Testing eight moments of three qubits

X, Y, Z are Pauli matrices. Does any state have these means?
  (a) ⟨X₁Z₂⟩ = 0.2, ⟨X₁Z₃⟩ = 0.8, ⟨Z₁Z₃⟩ = 0, ⟨Z₂Z₃⟩ = 0, ⟨X₁Y₂Y₃⟩ = −0.4, ⟨Y₁Y₂X₃⟩ = 0.4, ⟨Z₁X₂X₃⟩ = 0.4, ⟨Z₁Y₂Y₃⟩ = −0.4
  (b) ⟨X₁Z₂⟩ = −0.6, ⟨X₁Z₃⟩ = 0.4, ⟨Z₁Z₃⟩ = −0.3, ⟨Z₂Z₃⟩ = 0.2, ⟨X₁Y₂Y₃⟩ = 0.2, ⟨Y₁Y₂X₃⟩ = −0.6, ⟨Z₁X₂X₃⟩ = 0, ⟨Z₁Y₂Y₃⟩ = −0.1
  (c) ⟨X₁Z₂⟩ = −0.5, ⟨X₁Z₃⟩ = 0.3, ⟨Z₁Z₃⟩ = −0.5, ⟨Z₂Z₃⟩ = −0.7, ⟨X₁Y₂Y₃⟩ = −0.3, ⟨Y₁Y₂X₃⟩ = 0.6, ⟨Z₁X₂X₃⟩ = −0.4, ⟨Z₁Y₂Y₃⟩ = −0.8
  (d) ⟨X₁Z₂⟩ = 0.1, ⟨X₁Z₃⟩ = −0.9, ⟨Z₁Z₃⟩ = 0.5, ⟨Z₂Z₃⟩ = 0.2, ⟨X₁Y₂Y₃⟩ = 0.3, ⟨Y₁Y₂X₃⟩ = 0.1, ⟨Z₁X₂X₃⟩ = −0.4, ⟨Z₁Y₂Y₃⟩ = −0.2

(a) For A = x₁·iZ₁Y₂ + x₂·X₁X₃ + x₃·Z₂X₃ + x₄·iY₂Z₃ + x₅·iY₃ with real x, every state has ⟨A†A⟩ = xᵀMx ≥ 0. Here Mᵢⱼ is the real part of ⟨Oᵢ†Oⱼ⟩, for the operators O in A:
  M₁₁ = 1; M₁₂ = ⟨Y₁Y₂X₃⟩; M₁₃ = ⟨Z₁X₂X₃⟩; M₁₄ = ⟨Z₁Z₃⟩; M₁₅ = ⟨Z₁Y₂Y₃⟩
  M₂₂ = 1; M₂₃ = ⟨X₁Z₂⟩; M₂₄ = ⟨X₁Y₂Y₃⟩; M₂₅ = −⟨X₁Z₃⟩
  M₃₃ = 1; M₃₄ = 0; M₃₅ = −⟨Z₂Z₃⟩
  M₄₄ = 1; M₄₅ = 0
  M₅₅ = 1
With the given numbers, M = [[1, 0.4, 0.4, 0, −0.4], [0.4, 1, 0.2, −0.4, −0.8], [0.4, 0.2, 1, 0, 0], [0, −0.4, 0, 1, 0], [−0.4, −0.8, 0, 0, 1]]. No principal 2 × 2 minor is negative. Completing squares,
  5xᵀMx = (1/5)(−2x₂ + 5x₄)² + (1/5)(2x₁ + x₂ + 5x₃)² + (4/25)(2x₁ + 5x₂ − 5x₅)² + (1/25)(−2x₁ + 5x₅)² + (17/5)x₁².

No square has a negative coefficient, which proves nothing by itself. But the means are those of 2|↑↑↑⟩ + 2|↑↑↓⟩ + |↑↓↑⟩ + |↑↓↓⟩ + 2|↓↑↑⟩ − 2|↓↑↓⟩ − |↓↓↑⟩ − |↓↓↓⟩ (with Z = 1 on ↑), of squared norm 20.

(b) With the given numbers, M = [[1, −0.6, 0, −0.3, −0.1], [−0.6, 1, −0.6, 0.2, −0.4], [0, −0.6, 1, 0, −0.2], [−0.3, 0.2, 0, 1, 0], [−0.1, −0.4, −0.2, 0, 1]]. Completing squares,
  10xᵀMx = (2/5)(−3x₂ + 5x₃ − x₅)² + (1/10)(−3x₁ + 2x₂ + 10x₄)² + (1/150)(−27x₁ + 30x₂ − 26x₅)² + (2/1325)(53x₁ − 71x₅)² − (400/159)x₅².

The squared forms are independent, so a negative coefficient makes xᵀMx negative for some x, and no state has these means. For example, A = 2iZ₁Y₂ + 3X₁X₃ + 2Z₂X₃ + 2iY₃ demands 21 + 12⟨Y₁Y₂X₃⟩ + 8⟨Z₁X₂X₃⟩ + 8⟨Z₁Y₂Y₃⟩ + 12⟨X₁Z₂⟩ − 12⟨X₁Z₃⟩ − 8⟨Z₂Z₃⟩ ≥ 0, but 21 + 12·(−0.6) + 8·(−0.1) + 12·(−0.6) − 12·0.4 − 8·0.2 = −0.6.

(c) With the given numbers, M = [[1, 0.6, −0.4, −0.5, −0.8], [0.6, 1, −0.5, −0.3, −0.3], [−0.4, −0.5, 1, 0, 0.7], [−0.5, −0.3, 0, 1, 0], [−0.8, −0.3, 0.7, 0, 1]]. Completing squares,
  10xᵀMx = (1/10)(−5x₁ − 3x₂ + 10x₄)² + (1/10)(−4x₁ − 5x₂ + 10x₃ + 7x₅)² + (1/510)(−52x₁ + 5x₂ + 51x₅)² + (1/6222)(61x₁ + 307x₂)² − (2622/305)x₂².

No state has these means: A = 2iZ₁Y₂ − X₁X₃ − Z₂X₃ + iY₂Z₃ + 2iY₃ demands 11 − 4⟨Y₁Y₂X₃⟩ − 4⟨Z₁X₂X₃⟩ + 4⟨Z₁Z₃⟩ + 8⟨Z₁Y₂Y₃⟩ + 2⟨X₁Z₂⟩ − 2⟨X₁Y₂Y₃⟩ + 4⟨X₁Z₃⟩ + 4⟨Z₂Z₃⟩ ≥ 0, but 11 − 4·0.6 − 4·(−0.4) + 4·(−0.5) + 8·(−0.8) + 2·(−0.5) − 2·(−0.3) + 4·0.3 + 4·(−0.7) = −0.2.

(d) With the given numbers, M = [[1, 0.1, −0.4, 0.5, −0.2], [0.1, 1, 0.1, 0.3, 0.9], [−0.4, 0.1, 1, 0, −0.2], [0.5, 0.3, 0, 1, 0], [−0.2, 0.9, −0.2, 0, 1]]. Completing squares,
  10xᵀMx = (1/10)(5x₁ + 3x₂ + 10x₄)² + (1/10)(−4x₁ + x₂ + 10x₃ − 2x₅)² + (1/60)(−7x₁ + 23x₂ + 24x₅)² + (1/660)(155x₁ + 11x₂)² − (689/22)x₁².

No state has these means: A = iZ₁Y₂ − 2X₁X₃ + Z₂X₃ + 2iY₃ demands 10 − 4⟨Y₁Y₂X₃⟩ + 2⟨Z₁X₂X₃⟩ + 4⟨Z₁Y₂Y₃⟩ − 4⟨X₁Z₂⟩ + 8⟨X₁Z₃⟩ − 4⟨Z₂Z₃⟩ ≥ 0, but 10 − 4·0.1 + 2·(−0.4) + 4·(−0.2) − 4·0.1 + 8·(−0.9) − 4·0.2 = −0.4.